Making a bootstrap see the offset charge of a loop of four Josephson junctions

Superconducting islands 1, 2 and 3 and the ground, 0, are joined by the junctions 1–0 (area 2), 1–2, 2–3 (area 2, flux phase π) and 3–0. A junction of the default area, 1, has capacitance C and Josephson energy 2, in units of e²/2C. H = 4(n − g)ᵀc⁻¹(n − g) + V, where c is the capacitance matrix in units of C, nⱼ = −i ∂/∂φⱼ counts Cooper pairs, with no cut-off, the offset charges are g = (0.5, 0.25, 0.25), and
  V = −4 cos φ₁ − 2 cos φ₃ − 2 cos(φ₁ − φ₂) + 4 cos(φ₂ − φ₃).
Bound the ground energy E₀.

Bounds, including those on the charging energy, ε and the shift, are rounded outwards (lower ones down, upper ones up). Gaps and percentages come from the printed numbers.

Here c = [3, −1, 0; −1, 3, −2; 0, −2, 3], so the charging energy at g = 0 is (5n₁² + 6n₁n₂ + 4n₁n₃ + 9n₂² + 12n₂n₃ + 8n₃²)/3. With the offsets it is (80n₁² + 96n₁n₂ + 64n₁n₃ + 144n₂² + 192n₂n₃ + 128n₃² − 120n₁ − 168n₂ − 144n₃ + 69)/48. With uⱼ = exp(iφⱼ), n − g has the same commutators as n, so squares alone can't prove more than the ground energy at g = 0. But charges are integers, which makes each of these products P nonnegative:
  n₁(n₁ − 1), n₂(n₂ − 1), n₃(n₃ − 1), (n₁ + n₂)(n₁ + n₂ − 1), (n₁ + n₃)(n₁ + n₃ − 1), (n₂ + n₃)(n₂ + n₃ − 1), (n₁ − n₃)(n₁ − n₃ − 1), (n₁ − n₂)(n₁ − n₂ − 1), (n₂ − n₃)(n₂ − n₃ − 1), (n₁ + n₂ + n₃ − 1)(n₁ + n₂ + n₃ − 2)

Subtracting
  1.4(n₂ + n₃)(n₂ + n₃ − 1)
leaves the charging energy (400n₁² + 480n₁n₂ + 320n₁n₃ + 384n₂² + 288n₂n₃ + 304n₃² − 600n₁ − 504n₂ − 384n₃ + 345)/240, which is at least 0.35 for all real n. Its offset can only raise the energy, so E₀ ≥ 0.35 + min ε, where ε is the local energy of any exp F under (25n₁² + 30n₁n₂ + 20n₁n₃ + 24n₂² + 18n₂n₃ + 19n₃²)/15 + V. Take
  F = 0.9 cos φ₁ + 0.4 cos φ₃ + 0.4 cos(φ₁ − φ₂) − 0.9 cos(φ₂ − φ₃)
  ∂₁F = −0.9 sin φ₁ − 0.4 sin(φ₁ − φ₂)
  ∂₂F = 0.4 sin(φ₁ − φ₂) + 0.9 sin(φ₂ − φ₃)
  ∂₃F = −0.4 sin φ₃ − 0.9 sin(φ₂ − φ₃)
  ε = (−4658 − 7500 cos φ₁ − 4480 cos φ₃ + 2025 cos 2φ₁ + 720 cos(φ₁ + φ₃) − 4480 cos(φ₁ − φ₂) + 7500 cos(φ₂ − φ₃) + 304 cos 2φ₃ + 720 cos(2φ₁ − φ₂) − 810 cos(φ₁ + φ₂ − φ₃) + 842 cos(φ₁ − φ₂ + φ₃) − 32 cos(φ₁ − φ₂ − φ₃) − 720 cos(φ₂ − 2φ₃) + 304 cos(2φ₁ − 2φ₂) − 720 cos(φ₁ − 2φ₂ + φ₃) + 2025 cos(2φ₂ − 2φ₃))/3000
A sum of squares proves ε ≥ −6.1, so E₀ ≥ −5.75. With more harmonics,
  F = 1.14 cos φ₁ + 0.46 cos φ₃ − 0.06 cos 2φ₁ + 0.46 cos(φ₁ − φ₂) − 1.14 cos(φ₂ − φ₃) − 0.06 cos(2φ₂ − 2φ₃)
  ε = (−184352 − 140400 cos φ₁ − 106300 cos φ₃ + 51225 cos 2φ₁ + 2760 cos(φ₁ + φ₂) + 26220 cos(φ₁ + φ₃) − 106300 cos(φ₁ − φ₂) + 140400 cos(φ₂ − φ₃) + 10051 cos 2φ₃ − 17100 cos 3φ₁ − 2760 cos(2φ₁ + φ₃) + 2760 cos(2φ₁ − φ₃) + 26220 cos(2φ₁ − φ₂) − 32490 cos(φ₁ + φ₂ − φ₃) + 33548 cos(φ₁ − φ₂ + φ₃) − 1058 cos(φ₁ − φ₂ − φ₃) + 2760 cos(2φ₂ − φ₃) − 26220 cos(φ₂ − 2φ₃) + 900 cos 4φ₁ − 2760 cos(3φ₁ − φ₂) + 3420 cos(2φ₁ + φ₂ − φ₃) − 3420 cos(2φ₁ − φ₂ + φ₃) + 10051 cos(2φ₁ − 2φ₂) + 2760 cos(φ₁ + φ₂ − 2φ₃) − 26220 cos(φ₁ − 2φ₂ + φ₃) + 51225 cos(2φ₂ − 2φ₃) − 3420 cos(φ₁ + 2φ₂ − 2φ₃) + 3420 cos(φ₁ − 2φ₂ + 2φ₃) − 2760 cos(2φ₂ − 3φ₃) + 360 cos(2φ₁ + 2φ₂ − 2φ₃) − 360 cos(2φ₁ − 2φ₂ + 2φ₃) − 2760 cos(φ₁ − 3φ₂ + 2φ₃) + 17100 cos(3φ₂ − 3φ₃) + 900 cos(4φ₂ − 4φ₃))/75000
Now ε ≥ −5.64, so E₀ ≥ −5.29. On the charge states (0, 0, 0), (0, 1, 0), (1, −1, 1), (1, 0, 0), (1, 1, −1), (2, 0, 0),
  H = [1.4375, 0, 0, −2, 0, 0; 0, 0.9375, 0, −1, 0, 0; 0, 0, 101/48, 2, 0, 0; −2, −1, 2, 29/48, 2, −2; 0, 0, 0, 2, 2.4375, 0; 0, 0, 0, −2, 0, 149/48],
and the vector (0.47, 0.26, −0.4, 1, −0.38, 0.34) gives E₀ ≤ −2.8.

Level L imposes ⟨O†O⟩ ≥ 0 on products of up to L of V's exponentials, or up to L − 1 and one charge, and ⟨O†PO⟩ ≥ 0 on products of up to L − 1. The duals are checked exactly. The gap is the distance to the best upper bound, relative to the shift E₀(g) − E₀(0) ≈ 0.429.

L | free moments | lower bound without P | with P | gap | seconds
1 | 38 | −5.56 | −5.42 | 2.2 | 0.07
2 | 340 | −4.9638 | −4.6868 | 0.46 | 7

A trial state with all |nⱼ| ≤ 9 gives E₀ ≤ −4.49. At g = 0, the last bound without P and a similar trial state put E₀(0) in [−4.9638, −4.9217], so the shift lies in [0.234, 0.474]. At level 2 the heaviest term with P is about 0.74 O†PO, with P = (n₂ + n₃)(n₂ + n₃ − 1) and O ≈ 1 − 0.1u₃ − 0.1u₃⁻¹ − 0.1u₁u₂⁻¹ − 0.1u₁⁻¹u₂, rounded to tenths and without any smaller terms.

kept at level 2 (selected cases) | lower bound | part of the full gain
no P | −4.9638 | 0%
only ⟨P⟩ ≥ 0 | −4.7895 | 62.9%
only single islands' P | −4.9561 | 2.8%
only P = n₁(n₁ − 1) | −4.9563 | 2.7%
only P = n₂(n₂ − 1) | −4.9637 | 0.04%
only P = n₃(n₃ − 1) | −4.9637 | 0.04%
only P = (n₁ + n₂)(n₁ + n₂ − 1) | −4.9638 | 0%
only P = (n₁ + n₃)(n₁ + n₃ − 1) | −4.9638 | 0%
only P = (n₂ + n₃)(n₂ + n₃ − 1) | −4.6877 | 99.7%
only P = (n₁ + n₂ + n₃ − 1)(n₁ + n₂ + n₃ − 2) | −4.9638 | 0%
everything | −4.6868 | 100%

The last optimum without P has ⟨n⟩ = g, and its least ⟨P⟩ is ⟨(n₂ + n₃)(n₂ + n₃ − 1)⟩ = −0.17, which no integer charge allows.

As the first offset varies, with the products P shifted to follow it:

g₁ | E₀, from level 2 and a trial state
0 | [−4.69, −4.49]
0.2 | [−4.69, −4.48]
0.4 | [−4.69, −4.48]
0.6 | [−4.69, −4.49]
0.8 | [−4.69, −4.49]